Bounds on the lowest ²Σ⁺ and ⁴Σ⁺ levels of Be₂Li⁸⁺ (line, R = 0.8 bohr)

Three electrons move in the continuum around fixed nuclei: Be(1), Be(2) and Li lie on a line in that order, with spacing R, where R = 0.8. In atomic units Ĥ = h₁ + h₂ + h₃ + 1/r₁₂ + 1/r₁₃ + 1/r₂₃, with h = −∇²/2 − 4/r_Be(1) − 4/r_Be(2) − 3/r_Li. Energies omit the nuclear repulsion, 12/0.8 + 16/0.8 + 12/1.6 = 42.5. The point group is C∞v, of whose rotations about the z axis only multiples of 45° are used to sort the states. In each of the sectors ²Σ⁺ (totally symmetric) and ⁴Σ⁺, the levels are E₀ ≤ E₁ ≤ …, with each multiplet counted once. Enclose E₀.

Bounds are rounded outwards (lower ones and ρ down, upper ones up). Percentage gaps come from the printed numbers.

The simplest bound unites the centres. With the hydrogen-like g_A = −∇²/2 − 11/r_A, h = (4/11)g_Be(1) + (4/11)g_Be(2) + (3/11)g_Li, so dropping the repulsion and filling each g's shells gives at least −136.125 for doublets (1s² 2s) and −90.75 for quartets (1s 2s 2p). The states of h below −2.78 are counted by the eigenvalues above 1 of its Birman–Schwinger kernel. Expanding that in 1950 Sturmians, with a bound on the rest, shows that eigenvalue number 32 is at most 0.972, so there are only 31: 11×σ + 6×π + 3×δ + φ. Gaussian orbitals |i⟩ approximate those, and 3×π + 4×σ + δ more allow for correlation. Bounds on their residuals prove h ≥ Σ eᵢ|i⟩⟨i| − 2.78(1 − P), where P projects on all 43. These are the main ones used below, with their radius about the centre of charge, their mean inverse distance from each kind of centre (which shows where they sit) and their e:

orbital | √⟨r²⟩ | ⟨1/r_Be(1)⟩ | ⟨1/r_Be(2)⟩ | ⟨1/r_Li⟩ | e
1σ | 0.494 | 1.81 | 3.53 | 1.16 | −17.158
2σ | 0.765 | 3.38 | 1.84 | 1.05 | −14.099
3σ | 0.928 | 1.00 | 1.69 | 3.00 | −10.958
1π | 0.873 | 1.13 | 1.45 | 0.94 | −8.573
4σ | 1.2 | 1.05 | 1.20 | 0.82 | −6.864
5σ | 1.4 | 1.24 | 1.06 | 0.78 | −5.980
1δ | 1.4 | 0.77 | 0.88 | 0.71 | −5.161
6σ | 1.5 | 1.03 | 1.01 | 1.06 | −5.017
1φ | 2.0 | 0.54 | 0.58 | 0.52 | −3.332

Without repulsion a configuration has its bare energy, the sum of its e. Bazley's projection restores part of the repulsion: by Cauchy–Schwarz, 1/r₁₂ is at least the operator that is (Q r₁₂ Q)⁻¹ on a set Q of orbital pairs and 0 elsewhere. One use of it is to split Ĥ into pairs, as half the sum of hᵢ + hⱼ + 2/rᵢⱼ. Each term is then above −29.001 (³Σ⁺) as a triplet and −30.687 (¹Σ⁺) as a singlet. That gives (3/4)(−29.001 − 30.687) ≥ −44.766 for doublets, which have on average 3/2 pairs of each kind, and (3/2)(−29.001) ≥ −43.502 for quartets, whose three pairs are all triplets. With the three projected repulsions kept together, a state with an electron outside P is only known to lie above the other two electrons' bound plus that electron's −2.78. That is a ceiling on the bounds, at −32.399 − 2.78 = −35.179 for doublets and −30.112 − 2.78 = −32.892 for quartets. With all pairs in Q, the sectors with the lowest bounds are:

sector | lowest configuration | bare | configurations | E₀ ≥
²Σ⁺ | (1σ)² 2σ | −17.158 − 17.158 − 14.099 = −48.415 | 2990 | −43.843
²Π | (1σ)² 1π | −17.158 − 17.158 − 8.573 = −42.889 | 4382 | −38.666
²Δ | (1σ)² 1δ | −17.158 − 17.158 − 5.161 = −39.477 | 3284 | −36.019
²Φ | (1σ)² 1φ | −17.158 − 17.158 − 3.332 = −37.648 | 2238 | ceiling
⁴Σ⁺ | 1σ 2σ 3σ | −17.158 − 14.099 − 10.958 = −42.215 | 1265 | −39.150
⁴Π | 1σ 2σ 1π | −17.158 − 14.099 − 8.573 = −39.830 | 2070 | −36.529
⁴Δ | 1σ 2σ 1δ | −17.158 − 14.099 − 5.161 = −36.418 | 1523 | −33.779
⁴Φ | 1σ 2σ 1φ | −17.158 − 14.099 − 3.332 = −34.589 | 1030 | ceiling
⁴Σ⁻ | 1σ (1π)² | −17.158 − 8.573 − 8.573 = −34.304 | 1020 | ceiling

The next bare energies in ²Σ⁺ are 1σ (2σ)² at −45.356, (1σ)² 3σ at −45.274 and 1σ 2σ 3σ at −42.215. The next bare energies in ⁴Σ⁺ are 1σ 2σ 4σ at −38.121, 1σ 2σ 5σ at −37.237 and 1σ 2σ 6σ at −36.274. With Q limited to pairs of the lowest orbitals (32 s in all), the ceiling and the first two levels' bounds are:

orbitals | ²Σ⁺ ceiling | E₀ ≥ | E₁ ≥ | ⁴Σ⁺ ceiling | E₀ ≥ | E₁ ≥
2 | −35.408 | −44.329 | −43.587 | −32.996 | −41.175 | −37.081
3 | −35.348 | −44.220 | −41.609 | −32.961 | −39.381 | −37.046
5 | −35.335 | −44.206 | −41.602 | −32.961 | −39.381 | −37.046
8 | −35.312 | −44.167 | −41.575 | −32.959 | −39.376 | −36.160
12 | −35.296 | −44.093 | −41.501 | −32.932 | −39.285 | −35.377
18 | −35.282 | −44.069 | −41.476 | −32.930 | −39.269 | −35.330
31 | −35.272 | −44.040 | −41.449 | −32.922 | −39.245 | −35.314
37 | −35.235 | −43.944 | −41.370 | −32.902 | −39.192 | −35.259
43 | −35.179 | −43.843 | −41.272 | −32.892 | −39.150 | −35.229

For a normalized ψ of K symmetrized correlated Gaussians, λ = ⟨Ĥ⟩ is an upper bound and r = (Ĥ − λ)ψ is the residual. If λ < ρ ≤ E₁, then (Ĥ − E₀)(Ĥ − ρ) ≥ 0, which gives Temple's E₀ ≥ λ − ‖r‖²/(ρ − λ). Even with half its kinetic energy, h is certified to stay above −27. So with T the electrons' kinetic energy and any s > 0, Ĥ + c ≥ (T + s)/2 for c = 81 + s/2. Dividing the product by Ĥ + c discounts the residual's short wavelengths, and gives the weighted bound E₀ ≥ λ − μ(ρ + c)/(ρ − λ) for a certified μ ≥ 2⟨r|(T + s)⁻¹|r⟩. Both norms are rounded up far enough to cover the rounding of λ.

²Σ⁺ has ρ = −41.28, s = 20 and c = 91:

K | λ | ‖r‖² | μ | Temple's bound | weighted bound | seconds
4 | −42.544 | 174 | 0.994 | −180.3 | −81.644 | 0.2
8 | −42.994 | 147 | 0.684 | −128.8 | −62.836 | 0.5
16 | −43.363 | 117 | 0.362 | −99.6 | −52.004 | 1.1
32 | −43.529 | 83.2 | 0.161 | −80.6 | −47.089 | 2.7
64 | −43.595 | 48.4 | 0.0520 | −64.6 | −44.712 | 8.1
128 | −43.614 | 27.6 | 0.0133 | −55.5 | −43.898 | 31
256 | −43.6197 | 13.9 | 0.00295 | −49.57 | −43.6824 | 120

In the last row ρ − λ = 2.3397, so the weighted bound subtracts 0.00295·49.72/2.3397 ≤ 0.0627.

⁴Σ⁺ has ρ = −35.23, s = 20 and c = 91:

K | λ | ‖r‖² | μ | Temple's bound | weighted bound | seconds
4 | −38.403 | 192 | 1.09 | −99.0 | −57.562 | 0.2
8 | −38.780 | 131 | 0.401 | −75.7 | −45.080 | 0.4
16 | −38.983 | 92.2 | 0.185 | −63.6 | −41.733 | 1
32 | −39.062 | 49.4 | 0.0615 | −52.0 | −39.958 | 2.4
64 | −39.088 | 33.2 | 0.0175 | −47.70 | −39.341 | 8.5
128 | −39.0954 | 16.4 | 0.00421 | −43.34 | −39.1562 | 32
256 | −39.0969 | 8.33 | 0.000831 | −41.26 | −39.1089 | 140

In the last row ρ − λ = 3.8669, so the weighted bound subtracts 0.000831·55.77/3.8669 ≤ 0.0120.

Here are the lower bounds together. In brackets is each one's gap to the best upper bound, relative to the ionization energy (the ion's ground energy, from a separate trial function, less this level's upper bound: −32.272 + 43.619 = 11.347 for ²Σ⁺) and the mean electron repulsion (3.058 for ⁴Σ⁺).

method | ²Σ⁺ | ⁴Σ⁺
united centres | −136.125 (815%) | −90.75 (1689%)
bare | −48.415 (42%) | −42.215 (102%)
pairs | −44.766 (10%) | −43.502 (144%)
Bazley, 43 orbitals | −43.843 (2.0%) | −39.150 (1.7%)
Temple | −49.57 (52%) | −41.26 (71%)
weighted | −43.6824 (0.55%) | −39.1089 (0.39%)
E₀ ∈ | [−43.6824, −43.6197] | [−39.1089, −39.0969]

⁴Σ⁺ − ²Σ⁺ is in [4.5108, 4.5855], and the first row whose bound on ⁴Σ⁺ proves that order is "bare". Adding 42.5 for the centres puts ²Σ⁺ above −1.183, at least 20.414 above separated ground-state Be²⁺ + Be³⁺ + Li³⁺ (at most −(4 − 5/16)² − 8 ≤ −21.597, by a screened 1s² trial function). Adding 42.5 for the centres puts ⁴Σ⁺ above 3.391, at least 23.891 above separated ground-state Be³⁺ + Be³⁺ + Li²⁺ (−8 − 8 − 9/2 = −20.5). The lowest doublet is ²Σ⁺, as the same methods give ²Π ≥ −38.666, ²Δ ≥ −36.019 and at least −35.179 in every other sector. The lowest quartet is ⁴Σ⁺, as the same methods give ⁴Π ≥ −36.529, ⁴Δ ≥ −33.779 and at least −32.892 in every other sector. The last trial functions have these means, which are not bounds (Σ runs over the electrons or their pairs, and equivalent centres are averaged):

state | kinetic energy | r₁₂ | Σ1/rᵢⱼ | Σ1/r_Be(1) | Σ1/r_Be(2) | Σ1/r_Li
²Σ⁺ | 22.537 | 0.874 | 4.515 | 6.724 | 8.201 | 3.657
⁴Σ⁺ | 25.581 | 1.17 | 3.058 | 6.136 | 6.908 | 5.187